Stretching zero-point energy of HSBr

Consider the 2 bonds of HSBr, leaving out all other motion: 1 is S–Br (2.216 Å, a = 1.45 Å⁻¹); 2 is S–H (1.344 Å, a = 1.76 Å⁻¹). With Δrᵢ a bond's extension and aᵢ its Morse parameter, let xᵢ = aᵢΔrᵢ ∈ ℝ, pᵢ = −i∂/∂xᵢ and yᵢ = 1 − exp(−xᵢ). Wilson's kinetic matrix and B3LYP/def2-TZVPP force constants, rounded and without couplings under 0.4%, give symmetric matrices g and f. In cm⁻¹, H = p·gp + y·fy, with

p·gp = 1.56p₁² + 53.4p₂² − 0.26p₁p₂,
y·fy = 27900y₁² + 33400y₂².

Bound its lowest eigenvalue E. All claims are about this model, not about experiment.

Bounds, including any figure marked "at least" or "at most", are rounded outwards (lower ones down, upper ones up); within lower bounds, ε and d·η/2 are rounded up, and the bonds' energies down, while the full N is shrunk slightly. The percentages below come from the printed numbers.

Uncoupled, each bond would be a Morse oscillator with energy √(gᵢᵢfᵢᵢ) − gᵢᵢ/4, in all 208.23406 + 1322.14991 = 1530.38397. Since |2gᵢⱼpᵢpⱼ| ≤ ε(gᵢᵢpᵢ² + gⱼⱼpⱼ²) for ε = |gᵢⱼ|/√(gᵢᵢgⱼⱼ), and likewise for f, paying for the cross terms leaves the shares (0.985, 0.985) of the gᵢᵢ and (1, 1) of the fᵢᵢ. So E ≥ 206.66 + 1312.29 = 1518.95, and with one quantum in bond 1 the next level is at least 1929.99.

Completing a square with any vector field F(x) gives p·gp ≥ div F − F·g⁻¹F. Take F = N(y − η) for a matrix N with diagonal d, so that div F = Σdᵢ(1 − yᵢ), and put η = f⁻¹d/2. What remains is a quadratic form, and

E ≥ tr N − d·η/2 whenever f − Nᵀg⁻¹N ⪰ 0.

For N = diag(204.9, 1331.6) that matrix has the pivots 982, 3.30, and E ≥ 1536.5 − 13.65. The choice N = √(gf) makes the matrix vanish. Its trace is half the sum of the harmonic frequencies 417.2, 2671.0, which before their rounding is at least 1544.105666. It has d = (208.61, 1335.50) and η = (0.00374, 0.0200), whose unrounded values give d·η/2 ≤ 13.739892. A rounded version that passes the test exactly is N = [208.6, −2.81; −2.35, 1335.48], which gives 1530.340.

From above, take the product of exp(−bᵢ(1 − mᵢ)xᵢ + bᵢyᵢ), with b = (133.7, 25.01) and means ⟨y⟩ = m = (0.00374, 0.02). Its energy is 758.3076 (kinetic) + 758.3261 (variances) + 13.7503 (m·fm). Ritz's method multiplies it by polynomials in y. Each distance below is to the best opposite bound, 1530.365806 or 1530.365807, relative to the anharmonic correction 13.739892.

method | bound | distance | time
N diagonal | ≥ 1522.85 | 55% | 30 ms
N full (4 entries) | ≥ 1530.365774 | 0.00024% | 2 ms
degree 0 (1 function) | ≤ 1530.384 | 0.13% | 10 ms
degree 2 (6 functions) | ≤ 1530.36610 | 0.0021% | 20 ms
degree 4 (15 functions) | ≤ 1530.365807 | 7.3×10⁻⁶% | 20 ms
degree 6 (28 functions) | ≤ 1530.365807 | 7.3×10⁻⁶% | 10 ms

Temple's inequality, with the variance 5.309×10⁻⁵ at degree 6 and the next level's bound 1929.99, gives E ≥ 1530.365806. That beats the full N. So 1530.365806 ≤ E ≤ 1530.365807 for HSBr, and the uncoupled value is too high by at least 0.018.

Relative to the diagonal, bonds 1 and 2 are coupled by −0.014 in g and 0 in f, and their y's have correlation −0.005 in the Ritz state. Ignoring it costs at most 7.6 from below (N diagonal) and at most 0.019 from above (a product).

For other masses, recalculate the full N, and the Ritz value at degree 6 with b and m adapted to the new g. A deuteron on bond 2 makes g₂₂ = 27.51 and 1159.8813 ≤ E ≤ 1159.8814.

Gaps and ratios use the printed bounds unless stated. Intermediate decimals and uncertified values are each rounded from full precision. The final lower bound is from Temple's inequality. The rounded N that is printed proves less.